Exact dimer ground states of a spin-(1, 1, ½) chain with one dimer and a lone spin per cell

Each cell n ∈ ℤ has spins aₙ, bₙ and cₙ of lengths 1, 1 and ½ (ħ = 1), in that order. With Tₙ = aₙ + bₙ,

H = D + λV, D = Σₙ 0.5 Tₙ², V = Σₙ [bₙ·Tₙ₊₁ + 2 cₙ·Tₙ + aₙ₊₁·Tₙ].

Singlets on these dimers have energy 0. Bracket the range −λ₋ ≤ λ ≤ λ₊ in which no state is lower.

Bounds are rounded outwards (lower ones down, upper ones up), but values after ≈ are rounded to the nearest. Percentages come from the printed bounds.

If C is a spin, or a sum of spins, outside a dimer of total spin T, and has length at most ℓ, then −r T²/2 ≤ C·T ≤ ℓ T²/2, with r = 1 for ℓ = ½ and ℓ + 1 otherwise, the triplet being the worst case. H ≥ 0 as long as each dimer's term in D pays for its terms in λV.

For λ > 0, the terms of V, grouped by dimer, obey (bₙ₋₁ + cₙ + aₙ₊₁)·Tₙ + cₙ·Tₙ ≥ −(7/2 + 1) Tₙ²/2, so λ₊ ≥ 2/9. H is also the sum of the translates of

0.5 T₂² + λ[b₁·T₂ + 2 c₂·T₂ + a₃·T₂],

which on b₁…a₃ first turns negative at |λ| = 0.2929 for total spin 0, 0.2324 for 1, 0.2324 for 2 and 0.7071 for 3 (and no sooner for any other), so λ₊ ≥ 0.232.

Any state with ⟨λV⟩ < 0 wins once |λ| > ⟨D⟩/|⟨V⟩|. Trial states that gained little or nothing are left out. As a product state that repeats every two cells, couple c₁ + a₂ (spin 3/2) with b₁ to total spin ½, pointing down, so that ⟨b₁·c₁⟩ = −5/6, ⟨b₁·a₂⟩ = −5/3, ⟨cᶻ₁⟩ = −5/18, ⟨aᶻ₂⟩ = −5/9 and ⟨bᶻ₁⟩ = 1/3; likewise c₂ + a₃ with b₂, pointing up. Per cell this has ⟨D⟩ = 59/27 and ⟨V⟩ = −464/81, so λ₊ ≤ 177/464 ≈ 0.3815. The best state of a finite run, with singlets and unpolarized lone spins elsewhere, gives λ₊ ≤ 0.3773 on a₁…b₂ (total spin ½), 0.2969 on a₁…c₂ (0), 0.2832 on a₁…b₃ (0) and 0.2760 on a₁…c₃ (½). Matrix-product states of bond dimension χ give λ₊ ≤ 0.6819/2.5702 ≤ 0.2654 (χ = 8), 0.5874/2.2579 ≤ 0.2602 (χ = 16) and 0.5670/2.1935 ≤ 0.2585 (χ = 32). Sharing each term among its copies in a cluster, equally or optimally, gives these lower bounds on λ₊:

best cluster tried of each length | equal shares | optimized | short of 0.2585 by | time
a₁…b₂ | 0.188 | 0.208 | 20% | 0.03 s
b₁…a₃ | 0.232 | 0.232 | 10% | 0.05 s
a₁…a₃ | 0.216 | 0.235 | 9.1% | 0.2 s
a₁…b₃ | 0.188 | 0.236 | 8.7% | 0.8 s
b₁…a₄ | 0.243 | 0.244 | 5.6% | 3 s

So 0.244 ≤ λ₊ ≤ 0.2585. The lower bound comes from the row b₁…a₄, and the upper from the state with χ = 32, by separate certificates that are not printed.

For λ < 0, the terms of −V, grouped by dimer, obey −(bₙ₋₁ + cₙ + aₙ₊₁)·Tₙ − cₙ·Tₙ ≥ −(5/2 + 1/2) Tₙ²/2, so λ₋ ≥ 1/3. H is also the sum of the translates of

(1/3) T₁² + (1/6) T₂² + λ[b₁·T₂ + 2 c₁·T₁ + a₂·T₁],

which on a₁…b₂ first turns negative at |λ| = 0.3476 for total spin 3/2, 0.3938 for 5/2, 0.4530 for 7/2 and 0.5000 for 9/2 (and no sooner for any other), so λ₋ ≥ 0.347.

As a product state that repeats every cell, point a₁, b₁, c₁ up. Per cell this has ⟨D⟩ = 3 and ⟨V⟩ = 6, so λ₋ ≤ 1/2. Finite runs give λ₋ ≤ 0.4674 on a₁…b₃ (total spin 2) and 0.4416 on a₁…c₃ (5/2). Matrix-product states give λ₋ ≤ 0.9123/2.2966 ≤ 0.3973 (χ = 8), 0.6135/1.5982 ≤ 0.3839 (χ = 16) and 0.6010/1.5748 ≤ 0.3817 (χ = 32). Clusters give these lower bounds on λ₋:

best cluster tried of each length | equal shares | optimized | short of 0.3817 by | time
a₁…b₂ | 0.317 | 0.347 | 9.1% | 0.04 s
a₁…c₂ | 0.351 | 0.351 | 8.0% | 0.05 s
a₁…a₃ | 0.318 | 0.352 | 7.8% | 0.1 s
a₁…b₃ | 0.311 | 0.358 | 6.2% | 1 s
a₁…c₃ | 0.343 | 0.361 | 5.4% | 4 s

So 0.361 ≤ λ₋ ≤ 0.3817. The lower bound comes from the row a₁…c₃, and the upper from the state with χ = 32, by separate certificates that are not printed.